9 to 40 fermions held together by a power-law potential

N identical fermions move in the three-dimensional continuum at zero total momentum, with H = Σpᵢ²/2m + Σv(rᵢⱼ) over all pairs and v(r) = r³. Units are ħ = m = 1. They have two spin states. Bound the bottom E of the spectrum when these hold 5 + 4, 7 + 6 or 20 + 20 particles.

Bounds are rounded outwards (lower ones down, upper ones up), with each boson energy in the summary rounded up. Gaps come from the printed numbers.

Pairs. At zero total momentum H is the sum over pairs of ap² + v with a = 2/N (Hall–Post), so an even pair is above that operator's lowest even level, and an odd pair above its lowest odd one. Even pairs outnumber odd ones by at most Σ(column − row) over the Young diagram whose columns are the spin populations.
Stars. H is also half the sum, over each choice of a central particle, of the others moving independently around it in ap² + v with a = 1/(N − 1) (Lévy-Leblond). They must fill its levels by Pauli's rule. Let Fₙ be the sum of the lowest n states; labels such as 1p count the levels within a partial wave. A spin state with n particles then contributes [(N − n)Fₙ + nFₙ₋₁]/2.
Upper bounds come from determinants of oscillator orbitals, the lowest being exp(−r²/2s), filled in the order x, y, z, xx, xy, xz, yy, …. With Q quanta, their internal kinetic energy is (Q + (3/2)(N − 1))/2s, and their potential energy is a sum of Talmi integrals Iₖ, the means of v in the densities r²ᵏ exp(−r²/2s). As v is convex in r², any tangent α + λr² lies below it, and that solvable problem bounds E from the same side (envelope theory).

N = 5 + 4. At a = 2/9 the even and odd levels are at least 1.399 and 2.511. The diagram gives −12, so at least 24 of the 36 pairs are odd, and E ≥ 12 × 1.399 + 24 × 2.511 ≥ 77.05. At a = 1/8 the lowest states are at or above 0.990 (1s), 1.778 (1p ×3) and 2.627 (1d ×5), so E ≥ 2 F₅ + 5 F₄ + 2 F₃ = 2 × 8.951 + 5 × 6.324 + 2 × 4.546 ≥ 58.61. The determinant has Q = 8 and ⟨H⟩ = 10/s + (143/16)I₀ + (353/16)I₁ + (17/16)I₂ + (63/16)I₃. At s = 0.181, I₀, I₁, … ≈ 0.4915, 0.9831, 1.573, 2.247, so ⟨H⟩ ≈ 55.25 + 36.60 and E ≤ 91.85. The tangent at r = 0.985 has α ≈ −0.47784 and λ ≈ 1.4775, so E ≥ 36α + 20√(18λ) ≥ 85.93.

N = 7 + 6. At a = 2/13 the even and odd levels are at least 1.122 and 2.014. The diagram gives −30, so at least 54 of the 78 pairs are odd, and E ≥ 24 × 1.122 + 54 × 2.014 ≥ 135.6. At a = 1/12 the lowest states are at or above 0.776 (1s), 1.394 (1p ×3) and 2.059 (1d ×5), so E ≥ 3 F₇ + 7 F₆ + 3 F₅ = 3 × 11.135 + 7 × 9.076 + 3 × 7.017 ≥ 117.9. The determinant has Q = 16 and ⟨H⟩ = 17/s + (995/64)I₀ + (721/16)I₁ − (95/32)I₂ + (265/16)I₃ + (243/64)I₄. At s = 0.153, I₀, I₁, … ≈ 0.3820, 0.7640, 1.222, 1.746, 2.328, so ⟨H⟩ ≈ 111.11 + 74.50 and E ≤ 185.7. The tangent at r = 0.961 has α ≈ −0.4438 and λ ≈ 1.442, so E ≥ 78α + 34√(26λ) ≥ 173.5.

N = 20 + 20. At a = 1/20 the even and odd levels are at least 0.571 and 1.026. The diagram gives −360, so at least 570 of the 780 pairs are odd, and E ≥ 210 × 0.571 + 570 × 1.026 ≥ 704.7. At a = 1/39 the lowest states are at or above 0.383 (1s), 0.687 (1p ×3), 1.015 (1d ×5), 1.057 (2s), 1.362 (1f ×7) and 1.416 (2p ×3), so E ≥ 20 F₂₀ + 20 F₁₉ = 20 × 22.358 + 20 × 20.942 ≥ 866.0. The determinant has Q = 90 and ⟨H⟩ ≈ 74.25/s + 19329.4 s^(3/2). At s = 0.0919, ⟨H⟩ ≈ 807.94 + 538.51 and E ≤ 1346.5. The tangent at r = 0.865 has α ≈ −0.32361 and λ ≈ 1.2975, so E ≥ 780α + 148.5√(80λ) ≥ 1260.5.

Summary. The first bound puts every pair in the even level. The gap is between the best lower bound and the upper one, relative to the trial state's kinetic energy.
N | no Pauli rule | parity | stars | envelope | upper bound | gap
5 + 4 | 50.36 | 77.05 | 58.61 | 85.93 | 91.85 | 11% (envelope)
7 + 6 | 87.5 | 135.6 | 117.9 | 173.5 | 185.7 | 11% (envelope)
20 + 20 | 445.3 | 704.7 | 866.0 | 1260.5 | 1346.5 | 11% (envelope)
Subtracting the energy of a Gaussian state of as many bosons proves that antisymmetry costs at least 85.93 − 50.55 = 35.38 for N = 9, 173.5 − 87.9 = 85.6 for N = 13 and 1260.5 − 447.6 = 812.9 for N = 40.